Stability against breakup of charges (+3, +2, −2, −2) of masses (∞, 3, 1, 1)

Four point charges move in continuous three-dimensional space, with H = Σ pᵢ²/2mᵢ + Σᵢ<ⱼ qᵢqⱼ/rᵢⱼ and ħ = 1. Particles 1 to 4 have charges +3, +2, −2, −2 and masses ∞, 3, 1, 1. E is the bottom of the spectrum, with identical particles symmetric in space. Labels such as 13 name groups of particles. Is there a bound state, and by how much?

All bounds are rounded outwards (lower ones down, upper ones up), with T and the required −V rounded up. Percentages come from the printed numbers and, except the first trial function's, are rounded down.

By the HVZ theorem the continuum starts at the lowest breakup into two fragments. A trial energy proves binding only against lower bounds on those. A fragment with no attraction counts as 0, and a pair with attraction −g/r and ν = 1/mᵢ + 1/mⱼ has −g²/(2ν). Triples are bounded below by a verified local energy (Barta) or by their pairs. Upper bounds come from Gaussians or from their own breakups. Rounded outwards:
13, 14: g = 6, ν = 1, energy −18
23, 24: g = 4, ν = 4/3, energy −6
123, 124: [−18.0306, −18.0000], not shown to be below its pair 13
134: [−23.4948, −23.4444], at least 30% below its pair 13
234: [−6.3200, −6.2742], at least 4.5% below its pair 23

The breakups, up to symmetry, are:
fragments | their charges | energy
13 + 24 | +1, 0 | −24
134 + 2 | −1, +2 | [−23.4948, −23.4444]
123 + 4 | +3, −2 | [−18.0306, −18.0000]
234 + 1 | −2, +3 | [−6.3200, −6.2742]
12 + 34 | +5, −4 | 0
The lowest is 13 + 24.

A first trial function is exp(−Σ aᵢⱼrᵢⱼ²), with a₁₃ = a₁₄ = 5.9, a₂₃ = a₂₄ = 0.47 and the rest zero. Its kinetic energy is (3/2)Σaν ≈ (3/2)(2 × 5.9 × 1 + 2 × 0.47 × 4/3) ≈ 19.58. Each ⟨1/r⟩ is √(8/(πΩ)), where Ω is the pair's resistance in a network of conductances aᵢⱼ: Ω₁₂ = 1.149, Ω₁₃ = Ω₁₄ = 0.1632, Ω₂₃ = Ω₂₄ = 1.142, Ω₃₄ = 0.3140. The potential energy is 6 × 1.489 − 12 × 3.950 − 8 × 1.493 + 4 × 2.848 ≈ −39.02. The total, about −19.44, is 19% short of −24.0000.

Sums of such Gaussians, symmetrized and with every aᵢⱼ locally optimized as a random search adds terms, under a growing cap on their widths, give in ball arithmetic the upper bounds U. Margins are relative, and rounded down.
Gaussians | U | margin below −24.0000 | seconds
1 | −22.43 | −6.55% | 0.02
3 | −24.98 | 4.08% | 0.07
8 | −26.20 | 9.16% | 0.3
20 | −26.5461 | 10.6% | 1.0
60 | −26.6069 | 10.8% | 3.3
200 | −26.6113 | 10.8% | 14

U first passes −24.0000 with three Gaussians. The system is bound, by at least 2.61. A separate splitting of H into triples gives E ≥ −29.408, so the binding energy is at most 5.41.

In the last trial state (⟨1/r⟩ is rounded so as to raise the energy, and ⟨r⟩ is uncertified):
pairs | qᵢqⱼ | ⟨1/r⟩ | ⟨r⟩ | ⟨r⟩ of the pair alone
12 | +6 | 1.9480 | 0.608 | –
13, 14 | −6 | 4.7439 | 0.338 | 0.250
23, 24 | −4 | 2.2890 | 0.608 | 0.500
34 | +4 | 2.5824 | 0.515 | –
Its potential energy is thus V ≤ −53.221, and its kinetic energy is found to be T ≤ 4.4438/m₂ + 12.566/m₃ + 12.566/m₄. For other masses the same state, best dilated, gives E ≤ −V²/(4T). That proves binding if it's below each breakup whose fragments don't have opposite charges, since a 1/r tail binds any that do. For example:
change | T | E ≤ | those breakups ≥ | verdict
m₂ × 0.5 | 28.095 | −25.204 | −22.800 (13 + 24) | bound
m₂ × 0.9 | 26.778 | −26.444 | −23.838 (13 + 24) | bound
m₂ × 1.1 | 26.479 | −26.742 | −24.140 (13 + 24) | bound
m₂ × 2 | 25.873 | −27.369 | −24.858 (13 + 24) | bound
m₃ × 0.5 | 39.180 | −18.073 | −21.429 (14 + 23) | undecided
m₃ × 0.9 | 28.010 | −25.280 | −23.539 (14 + 23) | bound
m₃ × 1.1 | 25.471 | −27.800 | −25.800 (13 + 24) | bound
m₃ × 2 | 20.331 | −34.829 | −42.000 (13 + 24) | undecided
m₃ and m₄ × 0.5 | 51.746 | −13.684 | −12.429 (13 + 24) | bound
m₃ and m₄ × 0.9 | 29.406 | −24.080 | −21.739 (13 + 24) | bound
m₃ and m₄ × 1.1 | 24.329 | −29.105 | −26.240 (13 + 24) | bound
m₃ and m₄ × 2 | 14.048 | −50.407 | −45.600 (13 + 24) | bound
At the original masses it's enough that −V ≥ 50.547 > √(4 × 26.614 × 24.0000). The repulsions add up to at most 22.02 and can only raise thresholds, so they could all be 12% stronger.